Is there a gap in a qubit chain with the moves 001 ↔ 100 and 101 ↔ 111?

Each site of an infinite chain has the states |0⟩, |1⟩, and H = Σhᵢ, where hᵢ acts on 3 consecutive sites as P₁ + P₂ + 2P₃, with orthogonal projectors on
P₁: 2|001⟩ + 3|100⟩
P₂: 2|101⟩ − |111⟩
P₃: the span of |010⟩, |011⟩, |110⟩
Bound Δ, the infimum of the positive spectrum over all finite defects and domain walls between zero-energy states.

All bounds are rounded outwards (lower ones down, upper ones up). The percentage width comes from the printed bounds, as does the percentage after “at least”, which is rounded down.

Up to period 3, the repeating pattern on which no term acts is 0.

Upper bounds. H maps a finite defect in such patterns only to other shapes and positions of it, and any positive level among these is at least Δ (z is the Bloch phase per step, tried at ±1). A search of hundreds of defects for low levels gave this example:
- …000 1 000… only hops, in steps of 2. On it 13H = 39 + 6z + 6z⁻¹. At z = −1 this is 27/13.

On 4 sites, h₁+h₂ splits the strings on which it acts into connected classes:
0001 0100: [[4,6], [6,35]]/13, characteristic polynomial 13x² − 39x + 8, eigenvalues (39 − √1105)/26, (39 + √1105)/26
0010 1000: [[30,6], [6,9]]/13, characteristic polynomial 13x² − 39x + 18, eigenvalues (39 − 3√65)/26, (39 + 3√65)/26
0011 1001 1100: [[30,6,0], [6,13,6], [0,6,35]]/13, characteristic polynomial 169x³ − 1014x² + 1823x − 870, eigenvalues 0.753, 2.41, 2.84
0101 0111 (and 1 more with this spectrum): [[14,−2], [−2,11]]/5, eigenvalues 2, 3
0110: 4
1011 1101 1111: [[14,0,−2], [0,14,−2], [−2,−2,2]]/5, characteristic polynomial (5x − 14)(5x² − 16x + 4), eigenvalues (8 − 2√11)/5, 14/5, (8 + 2√11)/5

On 5 sites, h₁+h₂+h₃ has these lowest classes:
00001 00100 10000: [[4,6,0], [6,39,6], [0,6,9]]/13, characteristic polynomial 169x³ − 676x² + 471x − 72, eigenvalues 0.216, 0.623, 3.16
00010 01000: [[30,6], [6,35]]/13, eigenvalues 2, 3
00011 01001 01100: [[30,6,0], [6,39,6], [0,6,61]]/13, characteristic polynomial 169x³ − 1690x² + 5307x − 5238, eigenvalues 2.06, 3.12, 4.82
00101 00111 10001 10011 10100 11001 11100: [[202,−26,30,0,0,0,0], [−26,163,0,30,0,0,0], [30,0,65,0,30,0,0], [0,30,0,195,0,30,0], [0,0,30,0,227,0,−26], [0,0,0,30,0,195,30], [0,0,0,0,−26,30,188]]/65, eigenvalues 0.820, 2.04, 2.40, 2.91, …
01011 01101 01111 (and 1 more with this spectrum): [[24,0,−2], [0,24,−2], [−2,−2,12]]/5, characteristic polynomial (5x − 24)(5x² − 36x + 56), eigenvalues (18 − 2√11)/5, 24/5, (18 + 2√11)/5
10101 10111 11011 11101 11111: [[18,−2,0,−2,0], [−2,15,0,0,−2], [0,0,24,0,−2], [−2,0,0,15,−2], [0,−2,−2,−2,3]]/5, characteristic polynomial (x − 3)(125x⁴ − 1500x³ + 6065x² − 8982x + 2872), eigenvalues 0.434, 2.76, 3, 3.97, …

A short certificate, checked exactly, is M = 1.1{h₁,h₂} − 0.1{h₂,h₃} + {h₁,h₃} + ΣᵢΣ_P aᵢ(P) g(P) Pᵢ ≥ 0, where h = Σg(P) P:
projector | g | a₁, a₂, a₃ | g − Σa
P₁ | 1 | 1, −1.3, 0.56 | 0.74
P₂ | 1 | −1.2, 0.4, 1.06 | 0.74
P₃ | 2 | −0.69, 1.6, 0.35 | 0.74
The anticommutators have total weight 1 at each distance up to 2, as in H², and farther terms commute and have products ≥ 0. So the translates of M add up to at most H² − 0.74H, and Δ ≥ 0.74.

Lower bounds. Let εₘ be the least nonzero level of m consecutive terms with open ends. Terms more than 2 apart commute, so their products are ≥ 0, and ‖h‖ ≤ 2. Squaring the block and adding its translates, as Knabe did, then gives Δ ≥ (mεₘ − 2² × 2)/(m − 2), which no length below makes positive. More flexibly, a semidefinite program makes Σᵢⱼhᵢhⱼ/(m − |i − j|) − γΣhᵢ/m + Y⊗1 − 1⊗Y ≥ 0 on the block, where Y acts on the excited states of m − 1 terms, within each class of strings that they connect. Over all translates Y cancels and only distant products are missing, so H² ≥ γH and Δ ≥ γ.
m | largest matrix | εₘ ≥ | in the class of | unknowns in Y | γ | seconds
3 | 7 | 0.2164 | 00001 | 25 | 0.808 | 0.04
4 | 13 | 0.2283 | 000001 | 79 | 1.12 | 0.07
5 | 25 | 0.2281 | 0000001 | 258 | 1.45 | 0.1
6 | 46 | 0.2285 | 00000001 | 907 | 1.77 | 0.5
7 | 84 | 0.2285 | 000000001 | 3269 | 2.07692 | 5
8 | 157 | 0.2285 | 0000000001 | – | not run | 0.08
9 | 317 | 0.2285 | 00000000001 | – | not run | 0.2

What mattered at m = 6. Each version of that inequality is limited by a worst block state (uncertified), whose products at distance 0, 1, … add up to about the best γ, in units of its energy. With Y = 0 it has ≈0, <1, 1, 2, 27, 70% of its energy on successive terms, whereas Y forces equal shares.
version | % of its energy in the leading parts of h | products by distance | γ
Y = 0 | P₁: 72, P₃: 28 | 1.281, −1.111, −0.186, ≈0, ≈0, ≈0 | none
no products beyond distance 2 | P₂: 79, P₃: 21 | 1.206, −1.056, 0.664 | 0.813
full | P₂: 79, P₃: 21 | 1.213, −1.088, 0.704, 0.306, 0.349, 0.293 | 1.77

So 2.07692 ≤ Δ ≤ 27/13, a width of under 0.001% of the upper bound. The level ε₉ ≤ 0.2286, with ≈0, ≈0, ≈0, ≈0, <1, 1, 2, 25, 72% of its energy on successive terms, lies at least 88% below Δ: the ends put it inside the bulk gap.